The ²F terms of f¹¹ with a reversed quadrupole force: a test of Hund's first rule by pair counting

Eleven electrons occupy the 14 states of one l = 3 shell, without spin–orbit coupling. They interact with the Slater–Condon parameters F₂ = −5, F₄ = 9 and F₆ = 1 (F₂ = F²/225, F₄ = F⁴/1089, F₆ = F⁶/7361.64, and F⁰ is dropped). Bound E, the lowest of the two ²F terms, and compare it with the term that Hund's rules pick.

Bounds are rounded outwards (lower ones down, upper ones up). Gaps and percentages come from the printed numbers.

H = Σ V_λ n_λ, where n_λ counts the pairs of orbital angular momentum λ, and the V_λ for λ = 0, 1, … are
¹S: 60 F₂ + 198 F₄ + 1716 F₆ = 3198
³P: 45 F₂ + 33 F₄ − 1287 F₆ = −1215
¹D: 19 F₂ − 99 F₄ + 715 F₆ = −271
³F: −10 F₂ − 33 F₄ − 286 F₆ = −533
¹G: −30 F₂ + 97 F₄ + 78 F₆ = 1101
³H: −25 F₂ − 51 F₄ − 13 F₆ = −347
¹I: 25 F₂ + 9 F₄ + F₆ = −43
Hund's term ⁴I occurs once and contains the determinant with m = 3, …, −3 up and m = 3, 2, 1, 0 down. That has n₀ = 4/7, n₁ = 36/7, n₂ = 20/7, n₃ = 38/3, n₄ = 36/7, n₅ = 445/21 and n₆ = 52/7, so E(⁴I) = −13957.

Minimizing ⟨H⟩ over mean n_λ ≥ 0, under conditions that every state obeys, bounds E from below. Of the 55 pairs, spin 1/2 makes Y = n₁ + n₃ + n₅ = S(S + 1)/2 + 3·11·9/8 = 75/2 triplets. L = 3 fixes X = 2 n₁ + 6 n₂ + 12 n₃ + 20 n₄ + 30 n₅ + 42 n₆ at 12 + 11·9·12 = 1200. So E ≥ −34225, at n₁ = 165/7, n₅ = 195/14 and n₆ = 35/2. The squares of the charge and spin multipoles of rank k ≤ 6 can't be negative: G_k = 11 + 2 Σ R_k n_λ ≥ 0 and G′_k = 33 + 2 (Σ_(λ odd) − 3 Σ_(λ even)) R_k n_λ ≥ 0, with the 6j symbol R_k = 7(−1)^λ{3 3 λ; 3 3 k}. The three holes form pairs too. In a channel of w = 2λ + 1 (singlet) or 3(2λ + 1) (triplet) states, reordering the operators counts h_λ = n_λ + w(1 − 2·11/14) ≥ 0 of them, so n₀ ≥ 4/7, n₁ ≥ 36/7, n₂ ≥ 20/7, n₃ ≥ 12, n₄ ≥ 36/7, n₅ ≥ 132/7 and n₆ ≥ 52/7. With v particles unpaired (the seniority), the quasi-spin Casimir gives n₀ = (11 − v)(5 − v)/28. The levels divide into 1 with v = 1 and 1 with v = 3, so n₀ ≤ 10/7.

Each step imposes the violated condition that raises the bound most. Only the closest runners-up are named, and bounds come from the unrounded minima.
1. Imposing n₄ ≥ 36/7 gives E ≥ −24835, at n₁ = 957/49, n₄ = 36/7, n₅ ≈ 17.97 and n₆ = 173/14. In its place, G₆ (which was −25) would give −26274, G′₁ (which was −82) would give −28157 and n₃ ≥ 12 would give −29761.
2. G₆ = 11 + (1716 n₀ − 1287 n₁ + 715 n₂ − 286 n₃ + 78 n₄ − 13 n₅ + n₆)/858 is −18.1 there. Imposing G₆ ≥ 0 gives E ≥ −18976, at n₁ ≈ 11.05, n₂ ≈ 6.60, n₄ = 36/7, n₅ ≈ 26.45 and n₆ ≈ 5.76. In its place, n₃ ≥ 12 would give −20371, G′₃ (which was −22) would give −20743 and G₃ (which was −21) would give −20991.
3. Imposing n₃ ≥ 12 gives E ≥ −16986, at n₁ ≈ 6.92, n₂ ≈ 3.81, n₃ = 12, n₄ = 36/7, n₅ ≈ 18.58 and n₆ ≈ 8.55. In its place, G′₃ (which was −22) would give −17151.
4. Imposing n₀ ≥ 4/7 gives E ≥ −15172, at n₀ = 4/7, n₁ ≈ 7.19, n₂ ≈ 2.93, n₃ = 12, n₄ = 36/7, n₅ ≈ 18.31 and n₆ ≈ 8.85. In its place, n₅ ≥ 132/7 would give −16797.
5. Imposing n₅ ≥ 132/7 gives E ≥ −14793, at n₀ = 4/7, n₁ = 93/14, n₂ = 47/14, n₃ = 12, n₄ = 36/7, n₅ = 132/7 and n₆ = 59/7. In its place, G′₁ (which was −1.1) would give −15089.
Now all 19 hold. The linear program's multipliers give a certificate, in which no term after the first is negative in this sector. Using Σ n_λ = 55,
H = −14793 + (3850/3) h₄ + (1856/3) h₃ + 3507 h₀ + (2072/3) h₅ − (2756/3) (Y − 75/2) + (19/3) (X − 1200) ≥ −14793.

The best ²F vector in 12 determinants, with n_λ ≈ 0.59, 6.45, 3.42, 12.01, 5.25, 19.04, 8.25, gives E ≤ −14460. Its excess of 333 over −14793 comes from the certificate's terms (multiplier times value in the unrounded state), led by (3850/3)·0.1025 for h₄ (39.5%), (2072/3)·0.1817 for h₅ (37.7%), 3507·0.01962 for h₀ (20.7%) and (1856/3)·0.01144 for h₃ (2.1%). The linear program (3 ms) leaves a gap of 66% of 503, that vector's distance to ⁴I. For O cubic in the fermion operators, O†O + OO† ≥ 0 has no three-body part. These T1 and T2 conditions (80 ms) don't change the figure.
So −836 ≤ E − E(⁴I) ≤ −503. The trial state proves that ⁴I isn't the ground term.

Lower and upper bounds on the lowest term of each of these types, measured from ⁴I:
term | how many | linear program | + T1, T2 | at most
²P | 1 | −900 | −900 | 1038
²D | 2 | −874 | −874 | −18
²F | 2 | −836 | −836 | −503
²G | 2 | −786 | −769 | −298
²H | 2 | −685 | −549 | 244
²I | 1 | −350 | −271 | 832
²K | 1 | 84 | 84 | 1413
²L | 1 | 580 | 580 | 581